A correlation in the Ising antiferromagnet in a field on the square-centred square–octagon lattice

The infinite square-centred square–octagon lattice has sites A to E in each cell (x,y). The bonds are A–B, A–C, A–D, A–E(0,−1), B–C, B–D(−1,0), B–E, C–D, C–E, D–E and their translates, where a bare letter means cell 0. Each site has a spin + or −, and δᵢⱼ is 1 for equal spins and 0 otherwise, while uᵢ is 1 for + and 0 for −. The Boltzmann weight has a factor (1/2)^δᵢⱼ for each bond and (5/2)^uᵢ for each site. Up to a shift of the energy's zero, that is H = −ΣJσᵢσⱼ − hΣσᵢ with βJ = −0.347 and βh = 0.458. Bound ⟨δᵢⱼ⟩ on sites A and C, averaged over the lattice's symmetries, in any periodic Gibbs state.

Bounds are rounded outwards (lower ones down, upper ones up), and the gaps between them come from the printed numbers.

Averaging over lattice symmetries keeps a state Gibbs. In a Gibbs state any finite set of free sites has Boltzmann probabilities given its boundary (the Dobrushin–Lanford–Ruelle equations), but the boundary's distribution is unknown. So any quantity's average lies between its least and greatest conditional mean, and terms that average to zero by symmetry may be added to it first. The tables give these conditional means, with one boundary state for each distinct row of means, and in each ⟨X⟩ is the wanted average.

Let site 0 = A be free, with the boundary 1 = B, 2 = C, 3 = D, 4 = E(0,−1). Take X = δ₀₂, Y = (δ₁₂ + δ₂₃)/2, V = u₀ and W = u₄. By symmetry ⟨X⟩ = ⟨Y⟩ and ⟨V⟩ = ⟨W⟩.
boundary | odds +:− | X | Y | V | W | X − (6/17)(X − Y) + (4/25)(V − W) | X − (4/13)(X − Y) − (2/13)(V − W)
++++ | 5:32 | 5/37 | 1 | 5/37 | 1 | 0.302 | 0.534
+++− | 5:8 | 5/13 | 1 | 5/13 | 0 | 0.663 | 0.515
++−+ | 5:8 | 5/13 | 1/2 | 5/13 | 1 | 0.327 | 0.515
++−− | 5:2 | 5/7 | 1/2 | 5/7 | 0 | 0.753 | 7/13
+−++ | 5:8 | 8/13 | 0 | 5/13 | 1 | 0.300 | 0.521
+−+− | 5:2 | 2/7 | 0 | 5/7 | 0 | 178/595 | 0.088
+−−+ | 5:2 | 2/7 | 1/2 | 5/7 | 1 | 0.316 | 0.396
+−−− | 10:1 | 1/11 | 1/2 | 10/11 | 0 | 0.381 | 0.077
−+−+ | 5:2 | 5/7 | 0 | 5/7 | 1 | 0.416 | 7/13
−+−− | 10:1 | 10/11 | 0 | 10/11 | 0 | 0.734 | 0.490
−−−+ | 10:1 | 1/11 | 1 | 10/11 | 1 | 0.397 | 0.385
−−−− | 40:1 | 1/41 | 1 | 40/41 | 0 | 0.525 | 0.174
X − (6/17)(X − Y) + (4/25)(V − W) is least at +−+−, so ⟨X⟩ ≥ 178/595. X − (4/13)(X − Y) − (2/13)(V − W) is greatest at ++−− and −+−+, so ⟨X⟩ ≤ 7/13.

Let site 0 = C be free, with the boundary 1 = A, 2 = B, 3 = D, 4 = E. Take X = (δ₀₁ + δ₀₂ + δ₀₃ + δ₀₄)/4.
boundary | odds +:− | X
++++ | 5:32 | 5/37
+++− | 5:8 | 23/52
++−− | 5:2 | 1/2
+−−− | 10:1 | 13/44
−−−− | 40:1 | 1/41
X is least at −−−−, so ⟨X⟩ ≥ 1/41. X is greatest at ++−−, so ⟨X⟩ ≤ 1/2.

Let sites 0 = A and 1 = C be free, with the boundary 2 = B, 3 = D, 4 = E(0,−1), 5 = E. Take X = δ₀₁, Y = (δ₁₂ + δ₁₃ + δ₁₅)/3, V = (δ₀₂ + δ₀₃)/2 and W = (δ₂₅ + δ₃₅)/2. By symmetry ⟨X⟩ = ⟨Y⟩ and ⟨V⟩ = ⟨W⟩.
boundary | odds ++:+−:−+:−− | X | Y | V | W | X − (10/11)(X − Y) − (5/17)(V − W) | X − (22/29)(X − Y) − (5/28)(V − W)
++++ | 25:160:160:256 | 281/601 | 185/601 | 185/601 | 1 | 0.526 | 0.470
+++− | 25:40:160:64 | 89/289 | 158/289 | 65/289 | 0 | 0.459 | 0.449
++−+ | 25:160:40:64 | 89/289 | 65/289 | 185/289 | 1 | 0.3383 | 0.309
++−− | 25:40:40:16 | 41/121 | 62/121 | 65/121 | 0 | 0.339 | 0.375
+−++ | 25:40:40:16 | 41/121 | 62/121 | 1/2 | 1/2 | 0.497 | 1651/3509
+−+− | 25:10:40:4 | 29/79 | 31/79 | 1/2 | 1/2 | 0.390 | 0.386
+−−+ | 25:40:10:4 | 29/79 | 38/79 | 1/2 | 1/2 | 0.471 | 0.454
+−−− | 25:10:10:1 | 13/23 | 19/46 | 1/2 | 1/2 | 0.427 | 0.450
−−++ | 25:10:10:1 | 13/23 | 19/46 | 11/46 | 0 | 0.357 | 0.407
−−+− | 100:10:40:1 | 101/151 | 11/151 | 41/151 | 1 | 0.341 | 0.347
−−−+ | 100:40:10:1 | 101/151 | 64/151 | 11/151 | 0 | 0.425 | 0.470
−−−− | 400:40:40:1 | 401/481 | 41/481 | 41/481 | 1 | 0.422 | 0.429
X − (10/11)(X − Y) − (5/17)(V − W) is least at ++−+, so ⟨X⟩ ≥ 0.3383. X − (22/29)(X − Y) − (5/28)(V − W) is greatest at +−++, so ⟨X⟩ ≤ 1651/3509.

Let sites 0 = A, 1 = B and 2 = C be free, with the boundary 3 = D, 4 = E(0,−1), 5 = D(−1,0), 6 = E. Take X = (δ₀₂ + δ₁₂)/2, Y = (u₀ + u₁)/2, V = (u₃ + u₆)/2 and W = (δ₂₃ + δ₂₆)/2. By symmetry ⟨Y⟩ = ⟨V⟩ and ⟨X⟩ = ⟨W⟩.
boundary | X | Y | V | W | X − (1/5)(Y − V) + (1/41)(X − W) | X − (2/21)(Y − V) − (3/14)(X − W)
++++ | 209/529 | 0.437 | 1 | 0.437 | 0.507 | 0.4577
+++− | 0.413 | 0.494 | 1/2 | 1/2 | 0.412 | 0.432
++−+ | 0.391 | 0.560 | 1 | 0.364 | 0.480 | 0.427
++−− | 104/229 | 0.574 | 1/2 | 1/2 | 0.438 | 0.457
+−+− | 59/139 | 605/973 | 1/2 | 1/2 | 0.398 | 0.429
+−−+ | 0.32595 | 0.69571 | 1 | 0.29129 | 0.38765 | 0.348
+−−− | 302/697 | 500/697 | 1/2 | 1/2 | 0.388 | 0.427
−++− | 347/697 | 395/697 | 0 | 92/697 | 0.393 | 0.365
−+−− | 526/941 | 625/941 | 0 | 151/941 | 0.436 | 0.410
−−−− | 131/211 | 0.793 | 0 | 0.207 | 0.472 | 0.457
X − (1/5)(Y − V) + (1/41)(X − W) is least at +−−+, so ⟨X⟩ ≥ 0.3876. X − (2/21)(Y − V) − (3/14)(X − W) is greatest at ++++, so ⟨X⟩ ≤ 0.4577.

Using every such identity gives a linear program for the boundary states' probabilities. Each row below adds one set of free sites, which replaces any that it contains. Gaps are relative to |⟨δᵢⱼ⟩ − 1/2|, the distance from random states, which is 0.0684 at the last row's midpoint.
region added | unknowns | ⟨δᵢⱼ⟩ ≥ | ⟨δᵢⱼ⟩ ≤ | gap | time
each single site | 18 | 0.358 | 0.476 | 173% | 0.02 s
A, C | 12 | 0.394 | 0.459 | 95% | <0.01 s
A, B | 32 | 0.410 | 0.442 | 47% | 0.02 s
E(0,−1), A | 56 | 0.410 | 0.442 | 47% | 0.03 s
A, C, E | 53 | 0.410 | 0.442 | 47% | 0.02 s
A, B, C | 43 | 0.410 | 0.442 | 47% | 0.02 s
A, B, C, D | 36 | 0.410 | 0.442 | 47% | 0.02 s
A, B, C, D, E | 30 | 0.410 | 0.442 | 47% | 0.01 s
A, C, E, A(0,1), C(0,1), E(0,1) | 30 | 0.421 | 0.439 | 26% | 0.02 s
A, B, C, D, E, A(0,1), C(0,1) | 64 | 0.4279 | 0.4353 | 11% | 0.08 s

In row 10, the range is [0.3648, 0.5042] from one region and its own symmetries alone, [0.4249, 0.4388] with identities between single sites and [0.4277, 0.4354] with those between pairs. The largest shifts, in total variation, that each neighbour alone can cause in a site's distribution sum to as much as 4×30/91 ≈ 1.32, so Dobrushin's criterion does not apply. With the weight (1/2)^(δᵢⱼ) changed to w^(δᵢⱼ), row 10 gives [0.3951, 0.4720] at w = 1/5, [0.4048, 0.4398] at w = 1/3, [0.4657, 0.4667] at w = 2/3 and [0.5082, 0.5084] at w = 4/5.